Energy bounds for the spin-½ Heisenberg chain with bonds from the substitution A → AB, B → BAA

An infinite chain has spins Sₙ of length ½ (ħ = 1). A bond of type A adds Sₙ·Sₙ₊₁ to H, and one of type B adds 0.75 Sₙ·Sₙ₊₁. The letters are those of the infinite word that A → AB, B → BAA generates. Bound the ground-state energy per site, e.

Bounds are rounded outwards (lower ones down, upper ones up). Gaps come from the printed bounds.

The word begins ABBAABAAABABBAAABABABBAA. The letter counts transform by [[1, 2], [1, 1]], with leading eigenvalue 1 + √2, so A and B have frequencies 2 − √2 and −1 + √2. Counting longer words in the substituted ones gives theirs likewise. Share each term equally among the windows of three spins that hold it. H is the sum of the windows' operators, so e is at least the mean of their lowest levels.

bonds | frequency | operator | lowest level
AA | (2 − √2)/2 | 0.5 S₁·S₂ + 0.5 S₂·S₃ | −0.5
AB | (2 − √2)/2 | 0.5 S₁·S₂ + 0.375 S₂·S₃ | −(7 + 2√13)/32 ≈ −0.4441
BA | (2 − √2)/2 | 0.375 S₁·S₂ + 0.5 S₂·S₃ | −(7 + 2√13)/32 ≈ −0.4441
BB | (−4 + 3√2)/2 | 0.375 S₁·S₂ + 0.375 S₂·S₃ | −0.375

So e ≥ −0.4521.

On five spins equal shares give −0.4357. Shares may depend on the word, if they still add up along the chain. These optimized and rounded ones do better:

bonds | frequency | operator | lowest level
AAAB | (−4 + 3√2)/2 | 0.2 S₁·S₂ + 0.35 S₂·S₃ + 0.4 S₃·S₄ + 0.2 S₄·S₅ | −0.5386
AABA | (−4 + 3√2)/2 | 0.15 S₁·S₂ + 0.3 S₂·S₃ + 0.2 S₃·S₄ + 0.1 S₄·S₅ | −0.3528
AABB | (10 − 7√2)/2 | 0.15 S₁·S₂ + 0.3 S₂·S₃ + 0.25 S₃·S₄ + 0.15 S₄·S₅ | −0.3990
ABAA | (10 − 7√2)/2 | 0.1 S₁·S₂ + 0.15 S₂·S₃ + 0.25 S₃·S₄ + 0.1 S₄·S₅ | −0.2897
ABAB | (−4 + 3√2)/2 | 0.1 S₁·S₂ + 0.2 S₂·S₃ + 0.35 S₃·S₄ + 0.15 S₄·S₅ | −0.3812
ABBA | (−4 + 3√2)/2 | 0.1 S₁·S₂ + 0.2 S₂·S₃ + 0.2 S₃·S₄ + 0.1 S₄·S₅ | −(2 + √13)/20 ≈ −0.2803
BAAA | (−4 + 3√2)/2 | 0.2 S₁·S₂ + 0.45 S₂·S₃ + 0.4 S₃·S₄ + 0.2 S₄·S₅ | −0.5852
BAAB | (10 − 7√2)/2 | 0.2 S₁·S₂ + 0.5 S₂·S₃ + 0.5 S₃·S₄ + 0.2 S₄·S₅ | −0.6553
BABA | (10 − 7√2)/2 | 0.15 S₁·S₂ + 0.45 S₂·S₃ + 0.25 S₃·S₄ + 0.1 S₄·S₅ | −0.4580
BABB | −7 + 5√2 | 0.15 S₁·S₂ + 0.45 S₂·S₃ + 0.3 S₃·S₄ + 0.15 S₄·S₅ | −0.5033
BBAA | (−4 + 3√2)/2 | 0.1 S₁·S₂ + 0.2 S₂·S₃ + 0.25 S₃·S₄ + 0.1 S₄·S₅ | −0.3061

So e ≥ −0.4229.

From above, cut the chain into blocks in symmetrized ground states, so that cut bonds average to zero. For example, open blocks have ground energies −0.750 for A, −0.563 for B, −1.616 for AAA, −1.448 for AAB, −1.563 for ABA, −1.385 for ABB and −1.286 for BAB. Optimized cuts give e ≤ −0.346 for blocks of up to 2 spins, −0.374 for 4, −0.383 for 6, −0.388 for 8, −0.391 for 10, −0.393 for 12 and −0.394 for 14. With up to six, the main blocks are AAABA (25% of the spins), BAAA (15%) and BAAAB (12%). After 8 substitutions A and B become blocks of 985 and 1393 spins that tile the chain with the frequencies of A and B. On them, matrix-product states of bond dimension 16 have energies of at most −396.27 and −560.59, so the mean energy over the mean length gives e ≤ −0.4023.

In the optimized lower bounds below, each window may pass to the next any operator on their common spins, which can beat the shares printed above. A gap is the distance to −0.4023, as a fraction of |e| ≈ 0.4023.

spins | words | equal shares | gap | optimized | gap | time
3 | 4 | −0.4521 | 12% | −0.4521 | 12% | 0.1 s
4 | 7 | −0.485 | 21% | −0.451 | 12% | 0.4 s
5 | 11 | −0.4357 | 8.3% | −0.422 | 4.9% | 0.9 s
6 | 15 | −0.450 | 12% | −0.422 | 4.9% | 2 s
7 | 18 | −0.428 | 6.4% | −0.4118 | 2.4% | 4 s
8 | 22 | −0.435 | 8.1% | −0.4113 | 2.2% | 23 s

Hence −0.4113 ≤ e ≤ −0.4023. The lower bound comes from the optimized windows of eight spins in this table, by a separate certificate that is not printed.